Two protons and three neutrons in the 0f7/2 shell with a delta force: bounds on the lowest I = 1/2, T = 1/2 level

Two protons and three neutrons occupy one j = 7/2 orbit, a finite basis of 16 states, as in the simplest model of ⁴⁵Ti on a ⁴⁰Ca core. In MeV,
H = −2 n₀ − 1.05 n₁ − 0.48 n₂ − 0.49 n₃ − 0.23 n₄ − 0.47 n₅ − 0.12 n₆ − 0.82 n₇,
where n_J counts the pairs of angular momentum J = 0, …, 7 (isospin 1 for even J, 0 for odd). The pair energies are those of an attractive contact force, scaled and rounded. Bound E, the lowest of the three levels with total spin I = 1/2 and isospin T = 1/2.

Bounds are rounded outwards (lower ones down, upper ones up), and the certificate's collected terms down. Gaps and percentages come from the printed numbers.

⟨H⟩ depends only on the mean n_J ≥ 0, so minimizing it under any conditions that every state obeys bounds E from below. There are 5·4/2 = 10 pairs, so E ≥ 10·(−2) = −20. Written as a sum over pairs, T² fixes Y = n₀ + n₂ + n₄ + n₆ at T(T + 1)/2 + 3·5·3/8 = 6. Likewise I² fixes X = 2 n₁ + 6 n₂ + 12 n₃ + 20 n₄ + 30 n₅ + 42 n₆ + 56 n₇ at I(I + 1) + 5·3·j(j + 1) = 3/4 + 945/4 = 237. These sum rules give −14.70, at n₀ = 239/42, n₆ = 13/42 and n₇ = 4.

The square of the rank-k multipole operator (k = 2, …, 7) can't be negative. Recoupled into pairs, it is G_k = 5 + 2 Σ R_k(J) n_J ≥ 0, with R_k(J) = −8(−1)^J{7/2 7/2 J; 7/2 7/2 k} (a 6j symbol). The isovector one (k ≥ 1) is G′_k = 15 + 2 (Σ_(J even) − 3 Σ_(J odd)) R_k(J) n_J ≥ 0. The SO(5) quasi-spin Casimir gives n₀ = [(5 − v)(17 − v)/4 + t(t + 1) − 3/4]/8 at seniority v and reduced isospin t. State counting allows (v, t) = (3, 1/2) and (5, 1/2), with n₀ = 7/8 and 0, so n₀ ≤ 7/8.

Of these 14 inequalities the minimum violates six. Each step imposes the violated one that raises the bound most. Only the closest runners-up are named, and bounds come from the unrounded minima.
1. Imposing n₀ ≤ 7/8 gives E ≥ −7.57, at n₀ = 7/8, n₁ ≈ 0.329, n₂ = 41/8 and n₇ ≈ 3.67. In its place, G₇ (which was −6.4) would give −11.32, G₅ (which was −6.3) would give −11.86 and G₃ (which was −5.0) would give −11.97.
2. G′₁ = 15 − (126 n₀ − 354 n₁ + 102 n₂ − 234 n₃ + 46 n₄ − 18 n₅ − 42 n₆ + 294 n₇)/63 is −10.3 there. Imposing G′₁ ≥ 0 gives E ≥ −7.34, at n₀ = 7/8, n₁ ≈ 1.082, n₂ ≈ 3.995, n₆ ≈ 1.130 and n₇ ≈ 2.918. In its place, G₇ (which was −1.0) would give −7.46.
Now all 14 hold. For a certificate, subtract the conditions with rounded multipliers, collect terms, and give all 10 pairs the lowest coefficient:
H ≥ H − 1.46 (7/8 − n₀) − 0.0226 G′₁ − 0.699 (Y − 6) − 0.00856 (X − 237)
≥ 4.6062 − 1.1938 n₀ − 1.1942 n₁ − 1.1938 n₂ − 0.6767 n₃ − 1.0837 n₄ − 0.7333 n₅ − 1.1936 n₆ − 1.1939 n₇
≥ 4.6062 − 10·1.1942 ≥ −7.34.
Leaving out one group at a time, the linear program falls to −9.57 without seniority and to −7.46 without the G′_k, and can spare the even-rank G_k or the odd-rank G_k.

Trial states in this sector bound E from above. One of greatest G₂, with n_J ≈ 0.41, 0.57, 1.73, 1.22, 3.04, 0.32, 0.82, 1.89, gives E ≤ −5.34. The best I = 1/2, T = 1/2 vector in 133 determinants (0.1 s), with n_J ≈ 0.77, 0.46, 1.05, 1.48, 2.92, 0.54, 1.25, 1.51, gives E ≤ −5.58. The best vector's excess of 1.76 MeV over −7.34 comes from the certificate's terms (multiplier times value in the unrounded state), led by 0.5175·1.48 for n₃ (44%), 0.1105·2.92 for n₄ (18%), 0.0226·11.6 for G′₁ (15%), 0.4609·0.543 for n₅ (14%) and 1.46·0.101 for (7/8 − n₀) (8%). The other 1% is rounding and smaller terms.

For O of the form a†a†a† (T1) or a†a†a (T2), the three-body terms of O†O + OO† ≥ 0 cancel, which leaves 37 matrix conditions on the n_J, of size ≤ 8. Step 2 violates nine, above all T2 at rank 9/2 and isospin 1/2. That one implies −9 n₀ + 107 n₁ − 24 n₂ + 178 n₃ + 7 n₄ + 73 n₅ + 35 n₆ − 48 n₇ ≥ 0, where step 2 has −88, and this cut alone gives −7.22. With all 37, a minimum (uncertified) has n_J ≈ 0.88, 1.31, 3.10, 0.14, 0.62, 0.00, 1.41, 2.55.
conditions | E ≥ | gap | time
sum rules | −14.70 | 766% | <1 ms
linear program | −7.34 | 148% | 2 ms
+ T1 | −7.34 | 148% | 30 ms
+ T2 | −7.09 | 127% | 60 ms
Gaps to the upper bound are shares of the 1.19 MeV of binding below −4.39, the mean energy of all T = 1/2 states. So −7.09 ≤ E ≤ −5.58 MeV, with the lower bound from the T2 row, whose own certificate isn't printed.

Adding ⟨H⟩ ≤ −5.58 and extremizing each n_J encloses its mean in the true lowest state.
J | linear program | + T1, T2
0 | 0.00 to 0.88 | 0.03 to 0.88
1 | 0.00 to 2.67 | 0.00 to 2.03
2 | 0.00 to 5.02 | 0.09 to 4.54
3 | 0.00 to 2.72 | 0.00 to 2.53
4 | 0.00 to 5.38 | 0.00 to 4.76
5 | 0.00 to 3.43 | 0.00 to 3.04
6 | 0.00 to 3.87 | 0.00 to 3.36
7 | 0.09 to 2.92 | 0.33 to 2.64